Local energies of the spin-1 XX comb with single-ion anisotropy

Each cell n ∈ ℤ has spins aₙ and bₙ of length 1 (ħ = 1), and

H = Σₙ [aˣₙaˣₙ₊₁ + aʸₙaʸₙ₊₁ + 0.5 (aˣₙbˣₙ + aʸₙbʸₙ) + 0.25 [(aᶻₙ)² + (bᶻₙ)²]].

Bound the ground-state energy per cell, e, by Barta's inequality with Jastrow functions.

Bounds are rounded outwards (lower ones down, upper ones and ⟨H⟩ up), but values after ≈ are rounded to the nearest. Gaps come from the printed bounds.

Turning a₁, b₂, a₃, b₄, … by π about z leaves no positive off-diagonal element. The ground state is then nonnegative, so for any ψ > 0, e is an average of the local energy Hψ/ψ per cell over configurations, and at least its minimum. For spins of length s and z component m, put ψ = φ Π √binomial(2s, s + m). A step from m to m ± 1 then contributes s ∓ m in place of a square root. A pattern lists the sites in the order a₁, b₁, a₂, … and repeats. In patterns, +, 0 and − are m = 1, 0 and −1.

For φ = 1 the local energy is 0.5 on ++, −0.25 on +0, −0.5 on +−, −1.25 on 0+, −2.375 on +0−+, −2.25 on +0−0 and −2.5 on +−−+, and a search of all patterns finds nothing lower than −2.5.

For φ = Πₙ u^((aᶻₙ)² + (bᶻₙ)²), lowering aᶻₙ and raising aᶻₙ₊₁ multiplies φ by u^(−2aᶻₙ + 2aᶻₙ₊₁ + 2); lowering aᶻₙ and raising bᶻₙ, by u^(−2aᶻₙ + 2bᶻₙ + 2) (with the values before the move).

pattern | local energy | at u = 9/8
++ | 0.5 | 0.5000
+0 | −0.25 | −0.2500
+− | 0.5 − u⁻² | −0.2901
0+ | −0.25 − u² | −1.5156
00 | −1.5u² | −1.8984
+0−+ | 0.125 − 2.5u⁻² | −1.8503
+−−+ | 0.5 − 3u⁻² | −1.8704

Each piece of the local energy depends on at most three consecutive spins, so a configuration is a path through overlapping words, and the lowest is a cycle. The table shows a few, including the lowest from a search of them all, the pattern 00, so e ≥ −243/128 ≈ −1.8984.

For φ = Πₙ u^((aᶻₙ)²) v^((bᶻₙ)²) w^(bᶻₙaᶻₙ₊₁), lowering aᶻₙ and raising aᶻₙ₊₁ multiplies φ by u^(−2aᶻₙ + 2aᶻₙ₊₁ + 2) w^(−bᶻₙ₋₁ + bᶻₙ); lowering aᶻₙ and raising bᶻₙ, by u^(−2aᶻₙ + 1) v^(2bᶻₙ + 1) w^(−bᶻₙ₋₁ + aᶻₙ₊₁).

pattern | local energy | at u = 10/9, v = 6/7, w = 9/8
++ | 0.5 | 0.5000
+0 | 0.25 − 0.5u⁻¹vw | −0.1839
+− | 0.5 − u⁻¹v⁻¹w² | −0.8289
0+ | 0.25 − 0.5uv⁻¹w − u² | −1.7137
00 | −0.5uv − u² | −1.7108
+0−0 | 0.25 − 2u⁻² − 0.5u⁻¹vw⁻¹ | −1.7129

With words of four spins, the search finds no cycle below the pattern 0+, so e ≥ −2221/1296 ≈ −1.7137.

For φ = Πₙ u^((aᶻₙ)²) v^(aᶻₙbᶻₙ) w^(aᶻₙaᶻₙ₊₁) t^((bᶻₙ)²), lowering aᶻₙ and raising aᶻₙ₊₁ multiplies φ by u^(−2aᶻₙ + 2aᶻₙ₊₁ + 2) v^(−bᶻₙ + bᶻₙ₊₁) w^(−aᶻₙ₋₁ + aᶻₙ − aᶻₙ₊₁ + aᶻₙ₊₂ − 1); lowering aᶻₙ and raising bᶻₙ, by u^(−2aᶻₙ + 1) v^(aᶻₙ − bᶻₙ − 1) w^(−aᶻₙ₋₁ − aᶻₙ₊₁) t^(2bᶻₙ + 1).

pattern | local energy | at u = 23/24, v = 16/19, w = 19/22, t = 15/19
++ | 0.5 | 0.5000
+0 | 0.25 − 0.5u⁻¹w⁻²t | −0.3022
+− | 0.5 − u⁻¹vw⁻²t⁻¹ | −0.9923
0+ | 0.25 − 0.5ut⁻¹ − u²w⁻¹ | −1.4204
00 | −0.5uv⁻¹t − u²w⁻¹ | −1.5126
+0−00+ | 0.25 − (2/3)u⁻²w − (1/3)(u⁻¹wt + v⁻¹ + v) − (1/6)ut⁻¹ | −1.4929
+0−000 | −0.5 − (2/3)u⁻²w − (1/3)u⁻¹wt − (1/6)uv⁻¹t | −1.5138
+00−0+−0 | 0.25 − 0.5(u⁻²w + v⁻¹w) − 0.25(u⁻¹wt + uw⁻¹t⁻¹) − 0.125(u²v⁻²w + u²v²w⁻³) | −1.52841

With words of seven spins, the search finds no cycle below the pattern +00−0+−0, so e ≥ −1.5285.

A matrix-product state of bond dimension 32 gives e ≤ −1.395. Each row below optimizes one factor for every product of z components of its type and of even degree. Distances count places in the order above. The factors printed above were simplified, so a row of the same type can do better. A gap is the distance to −1.395 as a fraction of that bound's depth below the infinite-temperature energy of 1/3.

products | factors | e ≥ | gap | some lowest patterns | ⟨H⟩ in ψ | time
one site | 2 | −1.88601 | 28% | 00, +−−+ | −1.202 | 0.01 s
pairs, distance ≤ 1 | 4 | −1.712 | 18% | 00, 0−, +0−0 | −1.220 | 0.01 s
pairs, distance ≤ 2 | 6 | −1.513 | 6.8% | 00, +0−00+, +0−000 | −1.344 | 0.05 s
pairs, distance ≤ 3 | 8 | −1.507 | 6.5% | 00, 0+0−, +0−000 | −1.347 | 0.5 s
degree ≤ 4, distance ≤ 1 | 6 | −1.702 | 18% | 0+, 00, 0− | −1.235 | 0.05 s
degree ≤ 4, distance ≤ 2 | 16 | −1.509 | 6.6% | 00, 0+0−, +00−−+ | −1.342 | 0.2 s

So local energies and that state give −1.507 ≤ e ≤ −1.395. The lower bound comes from the optimized factors of the row “pairs, distance ≤ 3”, by a separate certificate that is not printed. For comparison, locally translation-invariant density matrices on six spins give e ≥ −1.461 (1 s), a gap of 0.066, which is 1.7 times narrower than the 0.112 of local energies. Altogether, with those density matrices, −1.461 ≤ e ≤ −1.395.